The second Pᵉ level of four bosons on a centre of charge 15, from its neighbours in Z

Four identical spinless bosons of unit mass and charge −1 move around a fixed charge Z = 15. In the continuum and in atomic units, H = Σᵢ(pᵢ²/2 − 15/rᵢ) + Σᵢ<ⱼ 1/rᵢⱼ. The sector Pᵉ has L = 1 and even parity, with multiplets at E₁ ≤ E₂ ≤ …. Separate calculations give lower bounds on Y = E₁ + E₂ for two other values of the attracting charge Z, and for each two orthonormal trial states whose sums have kinetic energy at most T, ⟨Σ1/rᵢ⟩ at least A and repulsion at most B:
Z | Y ≥ | T | A | B
10 | −208.1206 | 208.1022 | 43.9637 | 23.4335
18 | −709.3791 | 709.3569 | 81.3505 | 45.5965
For Z = 15 it's also known that −245.0829 ≤ E₁ ≤ −244.9933.
What do these prove about E₂ at Z = 15, with no new integrals?

Bounds are rounded outwards (lower ones down, upper ones up), with square roots rounded up and Y/Z² down. Gaps come from the printed bounds.

E₂ isn't a minimum over states, but by Ky Fan's principle Y is a minimum over orthonormal pairs (in one component of each multiplet), so each row gives an upper bound T − 15A + B. Shrinking all lengths by s makes that s²T − s(15A − B), whose least value is −(15A − B)²/(4T).
From Z = 10: 15A − B = 636.0220, so Y ≤ −427.9198 as it stands, and Y ≤ −485.9679 at s ≈ 1.5281.
From Z = 18: 15A − B = 1174.6610, so Y ≤ −465.3041 as it stands, and Y ≤ −486.2955 at s ≈ 0.8280.

Without repulsion the sector begins with 1s²2p3p at −265.625; 1s²2p4p at −260.1563, so Y ≥ −(673/288)Z² ≥ −525.7813. Gaps below are measured from −486.2955, relative to the 39.4858 between these two.

1. In lengths 1/Z, H/Z² has a unit attracting charge and a positive repulsion of strength 1/Z. So Y/Z² can only rise as Z falls, and Y ≥ (5/6)² × (−709.3791) ≥ −492.6244, a gap of 16%.
2. A minimum of linear functions of Z is concave, and lies above its chords. As 15 = (3/8)·10 + (5/8)·18, Y ≥ (3/8)(−208.1206) + (5/8)(−709.3791) ≥ −521.4072, a gap of 89%. Even −(673/288)Z² alone would lose (673/288) × 5 × 3 = 35.1 to this chord, against the 35.1 lost here.
3. Likewise Y/Z² is concave in 1/Z. As 1/15 = (1/4)/10 + (3/4)/18, Y ≥ 225[(1/4)(−2.0812060) + (3/4)(−2.1894417)] ≥ −486.5362, a gap of 0.61%.
4. By the dilation above, √(−Y) is a maximum of the linear functions (ZA − B)/(2√T), so it's convex in Z. Then √(−Y) ≤ (3/8) × 14.426386 + (5/8) × 26.634172, and Y ≥ −486.4783, a gap of 0.46%.
5. Its slope never exceeds the limit √(673/288), so Z = 10 alone gives √(−Y) ≤ 14.426386 + 5 × 1.528662, and Y ≥ −487.0715, a gap of 2.0%.

Thus −486.4783 ≤ Y ≤ −486.2955, by step 4. Subtracting the opposite bounds on E₁ gives −241.4850 ≤ E₂ ≤ −241.2126, and E₂ − E₁ ≥ 3.5083. Uncertified, an interpolation of separate variational energies at Z = 4, 6, 10 and 18 gives Y ≈ −486.3359, and step 4 with those energies as inputs gives −486.4562. So of the gap of 0.1828, about 0.0404 is in the borrowed trial states, 0.1203 in the chord and 0.0221 in the given lower bounds.